Ising model on the quartz net, with J₁, J₂, J₄ and J₄′

The infinite quartz net has sites (1,0,0), (0,1,1), (1,1,2), repeated with periods (2,0,0), (0,2,0) and (0,0,3), with metric R² = 2x² + 2xy + 2y² + z². Each site has a spin σ = ±1, and H = Σ J σᵢσⱼ, counting each pair once, with couplings labelled by symmetry class.

class | R² | example | pairs per site
1 | 3 | (1,0,0) to (0,1,1) | 2
2 | 6 | (1,0,0) to (1,1,2) | 2
4 | 8 | (1,0,0) to (1,2,0), ends share 1 class-1 neighbour | 2
4′ | 8 | (−1,0,0) to (1,0,0), ends share no class-1 neighbours | 1

Bound the ground-state energy per site, E₀, for (J₁, J₂, J₄, J₄′) = (3, 1, 1, 2), (1, 1, 1, 1), (−10, 2, 9, 11) and (3, 1, 1, −1).

With spatial averages C = ⟨σᵢσⱼ⟩, the energy per site is E = 2J₁C₁ + 2J₂C₂ + 2J₄C₄ + J₄′C₄′. An inequality that holds in every state of a small cluster can be averaged over all the cluster's symmetry images. That makes it a linear constraint on these moments in any configuration, periodic or not. Below, a, b, c, … are the values on a cluster's sites, in order, and brackets give the classes of their pairs. Each step adds a constraint that the last optimum violates, and minimizes E again. The steps were picked from a wider search, with the final certificate known.

For (3, 1, 1, 2), E = 6C₁ + 2C₂ + 2C₄ + 2C₄′. Term by term, E ≥ −12 at the moments (C₁, C₂, C₄, C₄′) = (−1, −1, −1, −1).
On the triangle a (1,0,0), b (−1,2,0), c (0,1,1) [ac, bc in class 1; ab in 4], ⟨(a+b+c)²⟩ = 3 + 4C₁ + 2C₄ ≥ 1, as the sum is odd, so L₁ = 1 + 2C₁ + C₄ ≥ 0. It was −2 at the last optimum; now linear programming gives E ≥ −8 at (−1, −1, 1, −1).
On the right triangle a (1,0,0), b (0,1,1), c (1,1,2) [ab, bc in 1; ac in 2], (a+b+c)² ≥ 1 gives L₂ = 1 + 2C₁ + C₂ ≥ 0. It was −2; now E ≥ −6 at (0, −1, −1, −1).
On (1,0,0), (3,0,0), (1,2,0) [ac, bc in 4; ab in 4′], (a+b+c)² ≥ 1 gives L₃ = 1 + 2C₄ + C₄′ ≥ 0. It was −2; now E ≥ −5 at (−1/2, 0, 0, −1).
The certificate is E + 5 = L₁ + 2L₂ + (1/2)L₃ + (3/2)(1 + C₄′), in which no term is negative. From above, a search of periodic cells suggests σ = −1 only at (3,1,−1), (3,3,−1), (1,0,0), (1,2,0), (0,1,1), (2,1,1), (1,3,2), (3,3,2), (1,0,3), (3,2,3), (2,1,4), (0,3,4), with periods (4,0,0), (0,4,0), (0,0,6) (24-site cell). Per cell 36 of 48, 24 of 48, 24 of 48 and 24 of 24 pairs are antiparallel, which matches the optimum, so E₀ = −5.
Relative to the ordering energy (a uniformly random configuration’s energy minus this one’s), 5, the gap went 140%, 60%, 20%, 0, and dropping one constraint reopens it to 20% (L₁), 60% (L₂) or 20% (L₃). As C₂ = −L₁ + L₂ + (1/2)L₃ − (1/2)(1 + C₄′), any configuration within ε of E₀ has −ε ≤ C₂ ≤ ε.

For (1, 1, 1, 1), E = 2C₁ + 2C₂ + 2C₄ + C₄′. With L₁ to L₃, E ≥ −3 at (0, −1, −1, 1).
On (1,0,0), (1,2,0), (1,1,2) [ac, bc in 2; ab in 4], (a+b+c)² ≥ 1 gives L₄ = 1 + 2C₂ + C₄ ≥ 0. It was −2; now E ≥ −5/2 at (−1/4, −1/2, 0, −1).
The certificate is E + 5/2 = L₂ + (3/4)L₃ + (1/2)L₄ + (1/4)(1 + C₄′). Take σ = −1 only at (1,3,−4), (3,3,−4), (1,0,−3), (1,2,−3), (0,1,−2), (2,1,−2), (3,1,−1), (3,3,−1), (1,0,0), (1,2,0), (0,1,1), (2,3,1), (3,1,2), (3,3,2), (3,0,3), (1,2,3), (0,1,4), (2,3,4), (1,3,5), (3,3,5), (3,0,6), (1,2,6), (0,1,7), (2,1,7), with periods (4,0,0), (0,4,0), (0,0,12) (48-site cell). Per cell 60 of 96, 72 of 96, 48 of 96 and 48 of 48 pairs are antiparallel, which matches the optimum, so E₀ = −5/2.
Relative to the ordering energy, 5/2, the gap went 20%, 0, and dropping one constraint reopens it to 20% (L₂), 20% (L₃) or 20% (L₄). For general couplings the multipliers are J₁ on L₂, (J₁ − 2J₂ + 4J₄)/4 on L₃, (2J₂ − J₁)/2 on L₄ and (2J₂ + 4J₄′ − J₁ − 4J₄)/4 on (1 + C₄′). Varying J₂ alone, the proof holds for 1/2 ≤ J₂ ≤ 5/2. Below 1/2 the structure is beaten by σ = −1 only at (3,1,−1), (3,3,−1), (1,0,0), (1,2,0), (0,1,1), (2,1,1), (1,3,2), (3,3,2), (1,0,3), (3,2,3), (2,1,4), (0,3,4), with periods (4,0,0), (0,4,0), (0,0,6) (24-site cell), with moments (−1/2, 0, 0, −1).

For (−10, 2, 9, 11), E = −20C₁ + 4C₂ + 18C₄ + 11C₄′. With L₁ to L₄, E ≥ −33 at (1, −1/2, 0, −1).
On the sites of L₁, (a+b−c)² ≥ 1 gives L₅ = 1 − 2C₁ + C₄ ≥ 0. It was −1; now E ≥ −23 at (1/2, −1/2, 0, −1).
On the sites of L₂, (a−b+c)² ≥ 1 gives L₆ = 1 − 2C₁ + C₂ ≥ 0. It was −1/2; now E ≥ −21 at (1/2, 0, 0, −1).
The certificate is E + 21 = 6L₃ + 6L₅ + 4L₆ + 5(1 + C₄′). Take σ = −1 only at (1,1,−1), (1,3,−1), (1,0,0), (1,2,0), (0,1,1), (2,1,1), (1,1,2), (3,1,2), (3,0,3), (1,2,3), (2,1,4), (0,3,4), with periods (4,0,0), (0,4,0), (0,0,6) (24-site cell). Per cell 12 of 48, 24 of 48, 24 of 48 and 24 of 24 pairs are antiparallel, which matches the optimum, so E₀ = −21.
Relative to the ordering energy, 21, the gap went 57%, 9.5%, 0, and dropping one constraint reopens it to 38% (L₃), 29% (L₅) or 9.5% (L₆). The simpler choice of σ = −1 only at (1,0,0), (3,2,0), (0,1,1), (2,1,1), (1,1,2), (3,1,2), with periods (0,0,3), (4,0,0), (0,4,0) (12-site cell) has moments (1/3, 1/3, 0, −1), so the certificate's nonzero terms are L₅ = 1/3 and L₆ = 2/3, and it lies 6·(1/3) + 4·(2/3) = 14/3 above the lower bound.

For (3, 1, 1, −1), E = 6C₁ + 2C₂ + 2C₄ − C₄′. With L₁ to L₆, E ≥ −13/3 at (−1/3, −1/3, −1/3, 1).
On a (1,0,0), b (3,0,0), c (−1,2,0), d (2,−1,1), e (0,1,1), f (2,1,1), g (3,−1,2), k (−1,1,2), l (1,1,2), add these lines, whose means follow the arrows:
  3(ae + el) + 2(ce + ek) + ad + fl → 12C₁
  2al + bg + ck → 4C₂
  ac + de + ef + kl → 4C₄
  −(ab + df + gl) → −3C₄′
  ak + cl − (ag + bl) → 0, in a further class 6, with R² = 10
  cf + dk − (be + eg) → 0, in a further class 7, with R² = 15
Over 2⁹ states the least sum is −7, so L₇ = 7 + 12C₁ + 4C₂ + 4C₄ − 3C₄′ ≥ 0. It was −8/3; now E ≥ −31/9 at (−1/3, −1/3, −1/3, 1/9).
The certificate is E + 31/9 = (5/9)L₁ + (4/9)L₂ + (1/9)L₄ + (1/3)L₇. Take σ = −1 only at (−1,0,0), (1,0,0), (−1,4,0), (3,4,0), (0,−1,1), (0,1,1), (2,1,1), (2,3,1), (3,−1,2), (3,1,2), (−1,3,2), (1,3,2), with periods (0,0,3), (6,0,0), (0,6,0) (27-site cell). Per cell 36 of 54, 36 of 54, 36 of 54 and 12 of 27 pairs are antiparallel, which matches the optimum, so E₀ = −31/9.
Relative to the ordering energy, 31/9, the gap went 26%, 0, and dropping one constraint reopens it to 10% (L₁), 16% (L₂), 1.6% (L₄) or 26% (L₇). For general couplings the multipliers are (3J₁ − 6J₂ + 12J₄ + 10J₄′)/9 on L₁, (6J₁ + 6J₂ − 12J₄ + 8J₄′)/9 on L₂, (6J₂ + 6J₄ + 2J₄′ − 3J₁)/9 on L₄ and −J₄′/3 on L₇. Varying J₄ alone, the proof holds for 5/6 ≤ J₄ ≤ 4/3. Below 5/6 the structure is beaten by σ = −1 only where z ≡ 0 mod 2 (6-site cell), with moments (−1, 1, 1, 1). Above 4/3 it is beaten by σ = −1 only at (1,0,0), (3,0,0), (0,1,1), (0,3,1), (1,1,2), (3,3,2), with periods (0,0,3), (4,0,0), (0,4,0) (12-site cell), with moments (0, 0, −1, 1).

The searches whose results were kept took 0.3 s, with candidate clusters and inequalities already listed.